Order of two Bloch levels at Γ in a hexagonal lattice with space group P6₃/mmc

A particle in the infinite continuum has H = −∇² + V, with

V = 0.4 C₁ + 0.3 C₂
C₁ = [sin x − sin y − sin(x − y)] sin z
C₂ = cos(2x − y) + cos(x − 2y) + cos(x + y)

The coordinates are the phases bᵢ·r of the cell's reciprocal basis, so ∇² = ∂x² + ∂x∂y + ∂y² + 1.5∂z², with energies in units of ħ²b₁²/2m. Reciprocal vectors G = (h, j, l) have integer entries, and |G|² = h² + hj + j² + 1.5l².

At Bloch vector k = (0, 0, 0), sector A is even under (x, y, z) → (−x + y, y, z) and (−y, −x, −z + π), and odd under (−x, −x + y, z + π). Sector B is even under (x, y, −z + π), and odd under (−x + y, y, z) and (x − y, −y, z + π). Bound their lowest levels, E_A and E_B, and Δ = E_B − E_A.

Bounds are rounded outwards (lower ones down, upper ones up), and each term in a sum's upper bound is rounded up. Percentages and bounds on Δ come from the printed numbers.

Term by term V ≥ −(0.4×3 + 0.3×3) = −2.1, and subdividing the cell proves V ≥ v = −0.715.

Sector A has symmetrized waves of kinetic energy 1, 1.5, 2.5, …, of which seven are needed.

function | kinetic energy t | mean square
f₁ = sin x − sin y − sin(x − y) | 1 | 3/2
f₂ = sin z | 1.5 | 1/2
f₃ = [cos x + cos y + cos(x − y)] sin z | 2.5 | 3/4
f₄ = sin 2x − sin 2y − sin(2x − 2y) | 4 | 3/2
f₅ = [cos(2x − y) + cos(x − 2y) + cos(x + y)] sin z | 4.5 | 3/4
f₆ = [cos 2x + cos 2y + cos(2x − 2y)] sin z | 5.5 | 3/4
f₇ = sin(3x − 2y) − sin(3x − y) + sin(2x − 3y) − sin(2x + y) − sin(x − 3y) + sin(x + 2y) | 7 | 3

C₁f₁ = (3/2) f₂ − f₃ + f₅ − (1/2) f₆
C₂f₁ = f₁ − f₄ − (1/2) f₇
Vf₁ = 0.3 f₁ + 0.6 f₂ − 0.4 f₃ − 0.3 f₄ + 0.4 f₅ − 0.2 f₆ − 0.15 f₇

So f₁ has energy θ = 1 + 0.3 = 1.3, and squared couplings (after normalization) w₂ = 0.6²/3 = 0.12, w₃ = 0.4²/2 = 0.08, w₄ = 0.3² = 0.09, w₅ = 0.4²/2 = 0.08, w₆ = 0.2²/2 = 0.02 and w₇ = 0.15²×2 = 0.045. Orthogonal to f₁, H ≥ t + v ≥ 1.5 − 0.715 = 0.785. By the Schur complement, any E below 0.785 with Σ w/(t + v − E) ≤ θ − E is a lower bound. At E = 0.57 the sum is 0.12/0.215 + 0.08/1.215 + 0.09/2.715 + 0.08/3.215 + 0.02/4.215 + 0.045/5.715 ≤ 0.559 + 0.066 + 0.034 + 0.025 + 0.005 + 0.008 = 0.697, and θ − E = 0.73, so E_A ≥ 0.57. Temple's inequality gives nothing from f₁, since 0.785, the bound on the sector's second level, doesn't exceed θ. V averages 0 in f₂, so f₁ + u f₂ has energy (1.3 + 0.4 u + 0.5 u²)/(1 + (1/3) u²), and u = −1.3 gives E_A ≤ 1.04.

Sector B starts at t = 1, 2.5, 3, …, of which eight are needed.

function | t | mean square
g₁ = cos x − cos(x − y) | 1 | 1
g₂ = sin x sin z + sin(x − y) sin z | 2.5 | 1/2
g₃ = cos 2x − cos(2x − 2y) | 4 | 1
g₄ = sin(2x − y) sin z | 4.5 | 1/4
g₅ = sin(x − 2y) sin z + sin(x + y) sin z | 4.5 | 1/2
g₆ = sin 2x sin z + sin(2x − 2y) sin z | 5.5 | 1/2
g₇ = cos(3x − 2y) − cos(3x − y) | 7 | 1
g₈ = cos(2x − 3y) − cos(2x + y) | 7 | 1

C₁g₁ = (1/2) g₂ − g₄ − (1/2) g₅ + (1/2) g₆
C₂g₁ = −(1/2) g₁ − (1/2) g₃ − (1/2) g₇ − (1/2) g₈
Vg₁ = −0.15 g₁ + 0.2 g₂ − 0.15 g₃ − 0.4 g₄ − 0.2 g₅ + 0.2 g₆ − 0.15 g₇ − 0.15 g₈

Here θ = 1 − 0.15 = 0.85, and w₂ = 0.2²/2 = 0.02, w₃ = 0.15² = 0.0225, w₄ = 0.4²/4 = 0.04, w₅ = 0.2²/2 = 0.02, w₆ = 0.2²/2 = 0.02, w₇ = 0.15² = 0.0225 and w₈ = 0.15² = 0.0225. E must stay below 2.5 − 0.715 = 1.785. At E = 0.787 the sum is 0.02/0.998 + 0.0225/2.498 + 0.06/2.998 + 0.02/3.998 + 0.045/5.498 ≤ 0.0201 + 0.0091 + 0.0201 + 0.0051 + 0.0082 = 0.0626, and θ − E = 0.063, so E_B ≥ 0.787. Temple's inequality, with variance Σw = 0.1675, gives 0.85 − 0.1675/0.935 ≥ 0.670. V averages −0.15 in g₂, so g₁ + u g₂ has energy (0.85 + 0.2 u + 1.175 u²)/(1 + 0.5 u²), and u = −0.13 gives E_B ≤ 0.837.

So far −0.253 ≤ Δ ≤ 0.267, which leaves the order open. Now let P project on a sector's n functions of least kinetic energy, listed above or not. Ritz's upper bound ignores the rest. Schur's lower bound keeps the couplings to them, but lowers V to −0.715 among them. Aronszajn's lowers W = V + 0.715 ≥ 0 to WP(PWP)⁻¹PW, and also bounds the second level, which Temple's inequality needs.

sector | n | Ritz (upper) | Schur | Aronszajn | Temple | (upper − best lower)/splitting | time
A | 1 | 1.30 | 0.57 | 0.69 | no bound | 346% | 5 ms
A | 3 | 1.011 | 0.975 | 0.977 | 0.824 | 19% | 4 ms
A | 8 | 0.98375 | 0.98332 | 0.98333 | 0.97907 | 0.24% | 5 ms
A | 18 | 0.9833774 | 0.9833720 | 0.9833721 | 0.9832588 | 0.0030% | 5 ms
A | 40 | 0.98337233 | 0.98337232 | 0.98337232 | 0.98337228 | 5.7×10⁻⁶% | 7 ms
B | 1 | 0.850 | 0.787 | 0.793 | 0.679 | 32% | 4 ms
B | 3 | 0.837 | 0.796 | 0.799 | 0.740 | 22% | 4 ms
B | 7 | 0.8132 | 0.8061 | 0.8062 | 0.7867 | 4.0% | 4 ms
B | 16 | 0.80715 | 0.80698 | 0.80698 | 0.80606 | 0.096% | 5 ms
B | 37 | 0.8070017 | 0.8070004 | 0.8070004 | 0.8069873 | 0.00074% | 7 ms

Hence −0.17637193 ≤ Δ ≤ −0.17637062, and B is lower. Among all the levels at this k (uncertified), E_A is band 6 and E_B is shared by bands 2 and 3.

First-order perturbation theory gives Δ = −0.45. Second order gives 1.3 − 0.12/0.5 − 0.08/1.5 − 0.09/3 − 0.08/3.5 − 0.02/4.5 − 0.045/6 ≈ 0.9419 for A, which is provably too low, by about 24% of |Δ|. For B it gives 0.85 − 0.02/1.5 − 0.0225/3 − 0.06/3.5 − 0.02/4.5 − 0.045/6 ≈ 0.8001, which is provably too low, by about 3.9% of |Δ|.

Against E_A ≈ 0.9833723, at n = 8 the Ritz value, 0.9837426, is 0.0003703 too high and the Schur bound, 0.9833234, is 0.0000489 too low. The omitted part of the state has mean kinetic energy 9.0 and mean potential 0.22 (uncertified), where the bound assumes −0.715. Giving every omitted function the least of their kinetic energies, 8.5, makes the Schur bound 0.9832753, which multiplies its error by 2.0. Using the floor −2.1 instead makes the Schur bound 0.9832237, which multiplies its error by 3.0.